Closed-form bounds for [6]radialene in the Hubbard model

The molecule is C₁₂H₁₂, with the SMILES C=C1C(=C)C(=C)C(=C)C(=C)C1=C. Its 12 carbons, numbered in that order, have one π orbital each, and the 12 bonds are 1–2–3–4, 5–6, 7–8, 9–10, 11–12, 2–11, 3–5, 5–7, 7–9 and 9–11. The Hamiltonian is H = −t Σ hᵢⱼ + U Σ nᵢ↑nᵢ↓, where hᵢⱼ = Σσ (c†ᵢσ cⱼσ + h.c.) hops along a bond. Here t = 1 and U = 8, so energies are in units of t.

We bracket E₀, the lowest energy of this finite lattice model with 12 π electrons, from the bond graph and its spectrum. Working figures are rounded, while bounds come from interval arithmetic.

Bounds are rounded outwards (lower ones down, upper ones up), and working figures to the nearest. Gaps and percentages come from the printed bounds, and a percentage after “at least” is rounded down.

The graph is bipartite, with the six atoms 1, 3, 6, 7, 10 and 11 on one sublattice and six on the other, so by Lieb's theorem the ground state has spin 0. Its adjacency matrix A has no zero eigenvalues, and the eigenvalues are ±x, where y = x² solves y⁶ − 12y⁵ + 48y⁴ − 78y³ + 48y² − 12y + 1 = 0. So x = 2.41421, 1.61803 (twice), 0.61803 (twice) and 0.41421. Dropping the repulsion gives E₀ ≥ −2Σx ≥ −14.602.

Langer and Mattis's bound splits H − 24 by spin, into two copies of Tσ + 2Σsᵢ(nᵢσ − ½), where Tσ is one spin's hopping and sᵢ = 2nᵢ,−σ − 1 = ±1 is conserved. With s the diagonal matrix of those signs, each is at least −½tr√(A² + 4 − 2(As + sA)). Changing sign on one sublattice reverses only the last term, so by concavity it can be dropped:
E₀ ≥ 24 − tr√(A² + 4) ≈ 24 − 2(3.1350 + 2×2.5726 + 2×2.0933 + 2.0424) = −5.0184, and the certified bound is E₀ ≥ −5.019.

Counting closed walks avoids the eigenvalues. From tr A² = 24, Jensen's inequality gives E₀ ≥ 24 − 12√(2 + 4) ≥ −5.394. The graph has 12 bonds, 18 two-bond paths, 24 three-bond paths, six three-armed stars and one 6-cycle, so tr A⁴ = 2×12 + 4×18 = 96 and tr A⁶ = 2×12 + 12×18 + 6×24 + 12×6 + 12×1 = 468. The Gauss rule with these moments of y = x² has nodes at the roots of 4y² − 23y + 14, 0.692 and 5.058, with weights 8.405 and 3.595. It can only overestimate √(y + 4), whose fourth derivative is negative, so E₀ ≥ −5.026, which recovers 98% of the 0.375 that Jensen lost.

For upper bounds, let the two spins fill the negative levels of −A with opposite staggered potentials ±Δ. At Δ = 3.8, with ω = √(x² + Δ²), each eigenvalue ±x contributes −x²/ω to the hopping energy and Δ/ω to the total staggered moment.

x | eigenvalues | ω | x²/ω | Δ/ω
2.41421 | 2 | 4.50205 | 1.29461 | 0.84406
1.61803 | 4 | 4.13014 | 0.63388 | 0.92007
0.61803 | 4 | 3.84993 | 0.09921 | 0.98703
0.41421 | 2 | 3.82251 | 0.04488 | 0.99411

The hopping energy is −5.61134, and the moment per atom is m = 0.942062. Each atom's double occupancy is (1 − mᵢ²)/4, and uneven moments only lower the total, so this spin-density wave's repulsion is at most 24(1 − m²) ≈ 2.70046, and E₀ ≤ −2.910. A self-consistent unrestricted determinant reaches −2.931, with |n↑ − n↓| = 0.97 (1, 4, 6, 8, 10, 12) and 0.91 (2, 3, 5, 7, 9, 11) on the atoms in brackets.

A product of singlets puts the two-electron ground state on 1–2, 3–4, 5–6, 7–8, 9–10 and 11–12 (4 − √20 = −0.4721 each). The other six bonds average to zero, so E₀ ≤ −2.832.

With the unrestricted determinant, −5.019 ≤ E₀ ≤ −2.931, a gap of 71% of that state's binding energy from separate atoms. A Lanczos vector over 853,776 determinants reaches −3.859, so at least 44% of that gap is on the upper side. Redoing the closed-form constructions at other U, with Δ retuned (to 0, the free determinant, for U ≤ 1), gives:

U | E₀ ≥ | ≤ spin-density wave | ≤ product of singlets | gap to the best of these
0.5 | −13.214 | −13.101 | −10.593 | 0.86%
1 | −12.038 | −11.601 | −9.369 | 3.8%
2 | −10.184 | −8.697 | −7.416 | 17%
4 | −7.702 | −5.381 | −4.970 | 43%
16 | −2.837 | −1.488 | −1.477 | 91%